Which solvable potential comes closest to the Hellmann pseudopotential?

In the continuum in three dimensions, H = −½∇² + V(r) in atomic units, with V(r) = −1/r + 5e^(−2r)/r. With n radial nodes, bound the levels (n = 0, ℓ = 3), (n = 2, ℓ = 1), (n = 0, ℓ = 4) and (n = 3, ℓ = 0) by pointwise comparison with solvable potentials. Errors, in brackets, are relative to the binding energy.

Bounds are rounded outwards (lower ones down, upper ones up). Errors and the gap come from the printed numbers.

Let U be V plus the centrifugal term. If U − W ≥ c everywhere, min–max puts each level above c plus W's level, and U − W ≤ c puts it below. Each c is proved in interval arithmetic, for rounded parameters. Only some of the forms tried are listed. On each side the last is the best, leaving aside any that barely improves on a simpler one. Errors are measured from the middle of the node count's interval.

For n = 0, ℓ = 3, U = −1/r + 5e^(−2r)/r + 6/r², and a validated node count gives −0.031249213 < E < −0.031249212.
- The Coulomb form, W = ½[s(s − 1)/r² − b/r], has the level ½[−b²/(2n + 2s)²]. With s = 4 and b = 2: W = 6/r² − 1/r and U − W ≥ 0, tightest at r = ∞. Adding ½[−(2/8)²] ≈ −0.031250000 gives E ≥ −0.03125000 (0.0025%).
- From below, the search found no gain from moving s away from 4 in the Coulomb form.
- Kratzer, with s = 4.27 and b = 2.24: W = 6.98145/r² − 1.12/r and U − W ≤ 0.003669, tightest at r ≈ 16. Adding ½[−(2.24/8.54)²] ≈ −0.034399 gives E ≤ −0.03073 (1.7%).
The gap is 1.7%. This is how far the two best curves lie from U:
r | 7.9 | 12 | 17 | 24 | 32
probability inside r | 2% | 15% | 48% | 85% | 98%
Coulomb, below | 9×10⁻⁸ | 2×10⁻¹¹ | under 10⁻¹² | under 10⁻¹² | under 10⁻¹²
Kratzer, above | 0.00420 | 0.00048 | 0.00001 | 0.00037 | 0.00088

For n = 2, ℓ = 1, U = −1/r + 5e^(−2r)/r + 1/r², and a validated node count gives −0.02990 < E < −0.02989.
- Coulomb, with s = 2 and b = 2: W = 1/r² − 1/r and U − W ≥ 0, tightest at r = ∞. Adding ½[−(2/8)²] ≈ −0.03125 gives E ≥ −0.0313 (4.7%).
- The pseudoharmonic form, W = ½[s(s − 1)/r² + b²r²], has the level ½[b(4n + 2s + 1)]. With s = 2.32 and b = 0.00337: W = 1.5312/r² + 0.00000567845r² and U − W ≤ −0.03398, tightest at r ≈ 45. Adding ½[0.00337·13.64] ≈ 0.022983 gives E ≤ −0.0109 (64%).
- Kratzer, with s = 2.55 and b = 2.21: W = 1.97625/r² − 1.105/r and U − W ≤ 0.00283, tightest at r ≈ 19. Adding ½[−(2.21/9.1)²] ≈ −0.02949 gives E ≤ −0.0266 (11%).

For n = 0, ℓ = 4, U = −1/r + 5e^(−2r)/r + 10/r², and a validated node count gives −0.0199999968 < E < −0.0199999966.
- Coulomb, with s = 5 and b = 2: W = 10/r² − 1/r and U − W ≥ 0, tightest at r = ∞. Adding ½[−(2/10)²] ≈ −0.02000000000 gives E ≥ −0.0200000000 (0.000017%).
- Kratzer, with s = 5.21 and b = 2.15: W = 10.96705/r² − 1.075/r and U − W ≤ 0.001455, tightest at r ≈ 26. Adding ½[−(2.15/10.42)²] ≈ −0.021287 gives E ≤ −0.01983 (0.85%).

For n = 3, ℓ = 0, U = −1/r + 5e^(−2r)/r, and a validated node count gives −0.02465 < E < −0.02464.
- Coulomb, with s = 1 and b = 2: W = −1/r and U − W ≥ 0, tightest at r = ∞. Adding ½[−(2/8)²] ≈ −0.03125 gives E ≥ −0.0313 (27%).
- Kratzer, with s = 1.97 and b = 2.14: W = 0.95545/r² − 1.07/r and U − W ≤ 0.00129, tightest at r ≈ 27. Adding ½[−(2.14/9.94)²] ≈ −0.02318 gives E ≤ −0.0218 (12%).

By these comparisons, the step from (n = 0, ℓ = 3) up to (n = 2, ℓ = 1) is between −0.0006 and 0.0047, which leaves their order open.